A lower bound worked in full for the nitromethyl radical (CH₂NO₂) with C–N at 1.7 Å, (3e, 3o)

The model geometry is planar C2v, with these bond lengths in Å: C–N 1.42; each N–O 1.22; each C–H 1.08. Angles: O1–N–C 117°, H1–C–N 117°. From there C–N is set to 1.7 Å, the pieces moving rigidly. H is the Coulomb Hamiltonian of 3 electrons in the 3 natural orbitals of a ²B₁ CASSCF/cc-pVDZ solution, with 14 inner orbitals (7 a₁, 1 a₂, 1 b₁, 5 b₂) kept full.

Orbitals (C2v labels; main atomic weights):
1 (a₁): σ(C–N); N 2p 39%, C 2p 31%
2 (b₁): C 2pπ
3 (a₁): σ*(C–N); C 2p 42%, N 2p 23%, C 2s 15%

With E_pq = Σ_σ a†_pσ a_qσ, and leaving out the constant energy of the nuclei and inner orbitals, H = Σ h_pq E_pq + ½ Σ (pq|rs)(E_pq E_rs − δ_qr E_ps). The integrals below, rounded to whole millihartrees (mEh), define this finite model, whose lower bounds say nothing about the continuum. Those not related to them by permutation symmetry are zero.
h₁₁ = −1765, h₂₂ = −1259, h₃₃ = −1187, h₁₃ = −31
(11|11) = 646, (22|22) = 546, (33|33) = 657, (11|22) = 413, (11|33) = 628, (22|33) = 459
(12|12) = 22, (13|13) = 185, (23|23) = 29
(11|13) = −58, (12|23) = 24, (13|22) = 108, (13|33) = −25

Enclose its lowest doublet energy E by a trial state and a certificate short enough to check.

Energy bounds are rounded outwards (lower ones down, upper ones up), and floors on eigenvalues and the certificate's constant are rounded down. Gaps come from the printed energies.

The determinant Φ with occupations |210⟩ has E₀ = 2h₁₁ + h₂₂ + (11|11) + 2(11|22) − (12|12) = −3339. These orthogonal functions have its spin:
E₃₁²Φ/2, with coupling to Φ (13|13) = 185, lies −2h₁₁ + 2h₃₃ − (11|11) + (33|33) − 2(11|22) + 2(22|33) + (12|12) − (23|23) = 1252 above it
E₃₂E₂₁Φ, with squared norm 2 and coupling to Φ h₁₃ + (11|13) + (12|23) + (13|22) = 43
On Φ and these, H − E₀ has the lower triangle [0; 185, 1252; 43, 4, 1107]. The coefficients 1, −0.14, −0.04 give E ≤ −3339 − 28.8848/1.0228 ≤ −3367.24. Full CI, which is numerically exact, gives E ≤ −3367.996, so the correlation energy E₀ − E is 28.996 mEh.

On 3 electrons, H is a sum over pairs of K = (h + h′)/2 + v, where h and h′ act on the pair's two electrons and v is their repulsion. A doublet has on average 1.5 singlet and 1.5 triplet pairs. Each costs at least K's lowest eigenvalue for its spin (the D condition). The normalized pair 11 has 2×(−1765)/2 + 646 = −1119.0, and 12 has (−1765 − 1259)/2 + 413 ± 22. Here are K's blocks, as rounded lower triangles, each with a floor on its eigenvalues that was proved by exact elimination.
Singlet 11, 13, 22, 33: [−1119.0; −103.9, −663.0; 22.0, 33.9, −713.0; 185.0, −57.3, 29.0, −530.0] ≥ −1186.9
Singlet 12, 23: [−1077.0; 116.5, −735.0] ≥ −1113.0
Triplet 12, 23: [−1121.0; −68.5, −793.0] ≥ −1134.8
Triplet 13: −1033.0
So E ≥ −1.5×1186.9 − 1.5×1134.8 ≥ −3482.6, a gap of 395% of the correlation energy.

Holes give the Q condition. The full shell has the Fock elements F₁₁ = −1765 + 646 + 2×413 − 22 + 2×628 − 185 = 756, F₂₂ = −1259 + 546 + 2×413 − 22 + 2×459 − 29 = 980, F₃₃ = −1187 + 657 + 2×628 − 185 + 2×459 − 29 = 1430 and F₁₃ = 78, and the energy tr(h + F) = −1045. Its 3 holes have −F for h and the same repulsion, and form 1.5 singlet and 1.5 triplet pairs.
Singlet 11, 13, 22, 33: [−110.0; −137.2, −280.0; 22.0, 33.9, −434.0; 185.0, −90.5, 29.0, −773.0] ≥ −828.4
Singlet 12, 23: [−433.0; 93.0, −717.0] ≥ −744.8
Triplet 12, 23: [−477.0; −45.0, −775.0] ≥ −781.7
Triplet 13: −650.0
So E ≥ −1045 − 1.5×828.4 − 1.5×781.7 ≥ −3460.2, a gap of 318%.

Subtracting squares first does better. Let γ_pq = ⟨E_pq⟩ and Γ_pq,rs = Σ_στ ⟨a†_pσ a†_qτ a_sτ a_rσ⟩ = Γ_qp,sr = Γ_rs,pq in a real state, so that ⟨H⟩ = Σ h_pq γ_pq + ½ Σ (pr|qs) Γ_pq,rs. ‖B‖² is ⟨B†B⟩ summed over any spin components, P†_pq = a†_p↑a†_q↓ + a†_q↑a†_p↓ (one term if p = q), and σ_pq = a†_p σ a_q with Pauli's matrices.
s₁ = ‖P†₁₃ − 0.48P†₁₁ − 0.07P†₃₃‖² = 2.2353 − 1.2304γ₁₁ − 1.0049γ₃₃ + 1.1γ₁₃ + 0.1152Γ₁₁,₁₁ + Γ₁₃,₁₃ + Γ₁₃,₃₁ + 0.00245Γ₃₃,₃₃ − 0.96Γ₁₁,₁₃ + 0.0336Γ₁₁,₃₃ − 0.14Γ₁₃,₃₃
s₂ = ‖P†₂₂ + 0.12P†₁₁‖² = 1.0144 − 0.0144γ₁₁ − γ₂₂ + 0.0072Γ₁₁,₁₁ + 0.5Γ₂₂,₂₂ + 0.12Γ₁₁,₂₂
s₃ = ‖σ₁₃ − 0.14σ₃₁ + 0.13σ₃₃ − 0.07σ₂₂‖² = 0.0588γ₁₁ + 0.0147γ₂₂ + 3.0507γ₃₃ − 0.1092γ₁₃ − 2.0392Γ₁₃,₁₃ − 1.0196Γ₁₃,₃₁ − 0.0147Γ₂₂,₂₂ + 0.0182Γ₂₃,₂₃ + 0.0364Γ₂₃,₃₂ − 0.0507Γ₃₃,₃₃ + 0.84Γ₁₁,₃₃ + 0.2408Γ₁₂,₂₃ + 0.1204Γ₁₂,₃₂ − 0.6708Γ₁₃,₃₃
s₄ = ‖σ₃₃ − 0.12σ₁₃ + 0.02σ₂₂ + 0.02σ₃₁‖² = 0.0012γ₁₁ + 0.0012γ₂₂ + 3.0432γ₃₃ + 0.12γ₁₃ − 0.0296Γ₁₃,₁₃ − 0.0148Γ₁₃,₃₁ − 0.0012Γ₂₂,₂₂ − 0.04Γ₂₃,₂₃ − 0.08Γ₂₃,₃₂ − 3Γ₃₃,₃₃ + 0.0144Γ₁₁,₃₃ + 0.008Γ₁₂,₂₃ + 0.004Γ₁₂,₃₂ + 0.6Γ₁₃,₃₃

In ⟨H⟩ − 307.7s₁ − 137.4s₂ − 185.1s₃ − 10.6s₄, these coefficients change:
constant: −2.2353×307.7 − 1.0144×137.4 ≥ −827.19
γ₁₁: −1765 + 1.2304×307.7 + 0.0144×137.4 − 0.0588×185.1 − 0.0012×10.6 ≈ −1395.32
γ₂₂: −1259 + 137.4 − 0.0147×185.1 − 0.0012×10.6 ≈ −1124.33
γ₃₃: −1187 + 1.0049×307.7 − 3.0507×185.1 − 3.0432×10.6 ≈ −1474.73
γ₁₃: −62 − 1.1×307.7 + 0.1092×185.1 − 0.12×10.6 ≈ −381.53
Γ₁₁,₁₁: 323 − 0.1152×307.7 − 0.0072×137.4 ≈ 286.56
Γ₁₃,₁₃: 628 − 307.7 + 2.0392×185.1 + 0.0296×10.6 ≈ 698.07
Γ₁₃,₃₁: 185 − 307.7 + 1.0196×185.1 + 0.0148×10.6 ≈ 66.18
Γ₂₂,₂₂: 273 − 0.5×137.4 + 0.0147×185.1 + 0.0012×10.6 ≈ 207.03
Γ₂₃,₂₃: 459 − 0.0182×185.1 + 0.04×10.6 ≈ 456.06
Γ₂₃,₃₂: 29 − 0.0364×185.1 + 0.08×10.6 ≈ 23.11
Γ₃₃,₃₃: 328.5 − 0.00245×307.7 + 0.0507×185.1 + 3×10.6 ≈ 368.93
Γ₁₁,₁₃: −116 + 0.96×307.7 ≈ 179.39
Γ₁₁,₂₂: 22 − 0.12×137.4 ≈ 5.51
Γ₁₁,₃₃: 185 − 0.0336×307.7 − 0.84×185.1 − 0.0144×10.6 ≈ 19.02
Γ₁₂,₂₃: 48 − 0.2408×185.1 − 0.008×10.6 ≈ 3.34
Γ₁₂,₃₂: 216 − 0.1204×185.1 − 0.004×10.6 ≈ 193.67
Γ₁₃,₃₃: −50 + 0.14×307.7 + 0.6708×185.1 − 0.6×10.6 ≈ 110.88
Sharing each, unrounded, among its equal moments gives new integrals, and a new K.
Singlet 11, 13, 22, 33: [−822.20; −8.04, −670.77; 5.51, 33.94, −710.27; 19.02, −56.48, 29.00, −736.87] ≥ −826.44
Singlet 12, 23: [−824.83; 3.13, −820.37] ≥ −826.45
Triplet 12, 23: [−868.83; 0.22, −866.59] ≥ −868.86
Triplet 13: at least −803.15
So E ≥ −827.19 − 1.5×826.45 − 1.5×868.86 ≥ −3370.16, a gap of 7.5%, and with the short trial state −3370.16 ≤ E ≤ −3367.24.

What each square buys, with the weights optimized afresh each time:
square | E ≥ with those up to it | E ≥ with all but it
s₁ | −3396.9 | −3477.2
s₂ | −3393.6 | −3396.1
s₃ | −3372.3 | −3392.3
s₄ | −3370.2 | −3372.3

A semidefinite program over all squares of aa, a†a† and a†a (DQG) certifies −3368.620 (a gap of 2.2%, in 0.02 s). Adding T1 and T2′, the sums of two squares of cubic operators whose three-electron terms cancel, gives −3367.997 (exact but for rounding).